Bounds on ground-state correlations in the Hubbard model on the lonsdaleite lattice at n = 1

Spin-½ electrons move on an infinite three-dimensional lattice with sites A, B, C and D in each cell. Each cell's bonds, with the far end's cell offset in brackets, are of two types:
  α: A–B, C–D
  β: B–C, C–B(1,0,0), C–B(0,1,0), D–A(0,0,1), D–A(1,0,1), D–A(0,1,1)
Each site has four bonds.

  H = −Σ_bonds t T_ij + Σ_sites (U/2) q_i²,

with T_ij = Σ_σ (c†_iσ c_jσ + h.c.) and q_i = n_i − 1. Here t = 1 and U = 10. There is n = 1 electron per site, and e is the ground-state energy per site. What can be proved about ⟨q(A000)²⟩ and ⟨T(B000,C000)⟩ and about other local means, in any ground state averaged over the translations and point symmetries of H? Sites are named by position, so B100 is site B of cell (1,0,0).

Bounds and proved ranges are rounded outwards (lower ends down, upper ends up), and a tiny safety margin can shift even round values. Percentages and ratios come from the printed numbers.

Averaging also over spin rotations and the particle–hole symmetry changes none of the means bounded here. The state's expectation values (moments) have the given density, and obey four more kinds of constraint. Minimizing and maximizing a mean over all symmetric moments that do so is a semidefinite program, whose dual certifies the range.

Positivity: ⟨O†O⟩ ≥ 0 for every O on one bond, and for all linear combinations of the following. Operators are taken from windows: those of radius 0 to 2, counted in bonds, around the sites A000 B000 C000 hold 3, 11 and 33 sites. The largest supplies c_i; b_i. That of radius 1 supplies S_i; {n_i, n_i²}; c_i c_i; c†_i c_j; c_i c_j; q_i c_j; S_i c_j; c†_i c_j c_j; S_i S_j. Here a pair i, j is a bond; b_iσ = (2n_i,−σ − 1)c_iσ; S is the spin. Adjoints and all spin components are included. These involve 726 moments and give e ≥ −0.548.

Energy: a ground state lies below every trial state. Uncorrelated sites, filled at random so as to minimize just the on-site terms, have energy 0. A Hartree–Fock state (local spins up to 0.46, hardly any net spin) gives e ≤ −0.387. Separate rods holding 3/4 of the bonds, in matrix-product states of bond dimension 50, give e ≤ −0.333. So the moments' energy is held below −0.387.

Stationarity: ⟨[H, O]⟩ = 0 for every number-conserving O. A search among O of low degree gave 19 independent equations with no new moments, raising the bound to −0.546. Examples follow. We write P_ij = c†_i↑ c†_i↓ c_j↓ c_j↑ + h.c., X_ij = Σ_σ (c†_iσ c_jσ + h.c.)(n_i,−σ − ½), Y_ij = Σ_σ (c†_iσ c_jσ + h.c.)(n_i,−σ − n_j,−σ)², S_ij = ½ c†_i σ c_j + h.c. (σ being the Pauli matrices) and R_kij = c†_k↑ c†_k↓ (c_i↓ c_j↑ + c_j↓ c_i↑) + h.c.
O = Σ_σ (n_i,−σ − ½) c†_iσ c_jσ − h.c., with i = C000, j = B000, gives after merging equivalent terms
  −1 + 2⟨q(A000)²⟩ + ⟨X(C000,A000)⟩ − ⟨q(B000) q(C000)⟩ + 4⟨S(B000)·S(C000)⟩ + 2⟨P(B000,C000)⟩ + 5⟨Y(B000,C000)⟩ + 2⟨X(B000,B010)⟩ − 0.5⟨q(C000) T(B000,D000)⟩ + 2⟨S(C000)·S(B000,D000)⟩ + ⟨R(C000,B000,D000)⟩ − ⟨q(C000) T(B000,B010)⟩ + 4⟨S(C000)·S(B000,B010)⟩ + 2⟨R(C000,B000,B010)⟩ = 0.
Without stationarity, the moments found at the lowest and highest ⟨q(A000)²⟩ make it −1.54 and 1.19.
O = Σ_σ (n_i,−σ − ½) c†_iσ c_jσ − h.c., with i = B000, j = A000, gives after merging equivalent terms
  −1 + 2⟨q(A000)²⟩ − ⟨q(A000) q(B000)⟩ + 4⟨S(A000)·S(B000)⟩ + 2⟨P(A000,B000)⟩ + 5⟨Y(A000,B000)⟩ + 3⟨X(A000,C000)⟩ − 1.5⟨q(B000) T(A000,C000)⟩ + 6⟨S(B000)·S(A000,C000)⟩ + 3⟨R(B000,A000,C000)⟩ = 0.
Without stationarity, the moments found at the lowest and highest ⟨q(A000)²⟩ make it −1.43 and 1.19.

Stability: the state is a ground state of H − μN for some chemical potential μ, so ⟨O†[H − μN, O]⟩ ≥ 0. This is imposed for linear combinations of one-site operators from the window of radius 1. Particle–hole symmetry allows μ = 0, so they may add or remove particles. For Hermitian O it is the sum rule ⟨[O, [H, O]]⟩ ≥ 0:
  O = q(A001) gives ⟨T(A001,B001)⟩ + 3⟨T(D000,A001)⟩ ≥ 0.

The table has the proved ranges as constraints are added, and then as some are weakened again.
constraints | ⟨q(A000)²⟩ | ⟨T(B000,C000)⟩ | seconds
single bonds and energy | 0.002 to 0.674 | 0.129 to 2.000 | <0.1
positivity and energy | 0.022 to 0.224 | 0.177 to 0.821 | 4
+ stationarity | 0.053 to 0.197 | 0.222 to 0.737 | 4
+ stability | 0.053 to 0.197 | 0.222 to 0.737 | 4
no energy ceiling | 0.000 to 0.239 | −0.001 to 0.793 | 3
no energy ceiling and no stability | 0.000 to 1.000 | −0.915 to 0.915 | 3
For ⟨q(A000)²⟩, stationarity narrows the range by 29%. With no ceiling it is 1.7 times as wide, and there stability cuts 76% of the range. For ⟨T(B000,C000)⟩, stationarity narrows the range by 20%. With no ceiling it is 1.5 times as wide, and there stability cuts 57% of the range.

With all constraints, the proved ranges are these, beside uncertified values.
mean | bonds apart | proved range | best trial state
⟨q(A000)²⟩ | 0 | 0.053 to 0.197 | 0.074
⟨T(B000,C000)⟩ | 1 | 0.222 to 0.737 | 0.377
⟨T(A000,B000)⟩ | 1 | −0.039 to 0.891 | 0.378
⟨S(B000)·S(C000)⟩ | 1 | −0.396 to 0.058 | −0.227
⟨S(A000)·S(B000)⟩ | 1 | −0.678 to 0.223 | −0.227
⟨S(A000)·S(C000)⟩ | 2 | −0.557 to 0.250 | 0.213
⟨S(B000)·S(B010)⟩ | 2 | −0.312 to 0.250 | 0.213
⟨q(B000) q(C000)⟩ | 1 | −0.071 to 0.020 | −0.018
⟨q(A000) q(B000)⟩ | 1 | −0.082 to 0.047 | −0.018
⟨q(A000) q(C000)⟩ | 2 | −0.057 to 0.056 | −0.0001
⟨q(B000) q(B010)⟩ | 2 | −0.049 to 0.064 | −0.0001
⟨P(B000,C000)⟩ | 1 | −0.010 to 0.059 | 0.018
⟨P(A000,B000)⟩ | 1 | −0.036 to 0.073 | 0.018

The sign of the spin correlation is left open for ⟨S(B000)·S(C000)⟩, ⟨S(A000)·S(B000)⟩, ⟨S(A000)·S(C000)⟩ and ⟨S(B000)·S(B010)⟩. The energy itself is known to 41% of the 0.387 gained over the uncorrelated sites: −0.546 ≤ e ≤ −0.387.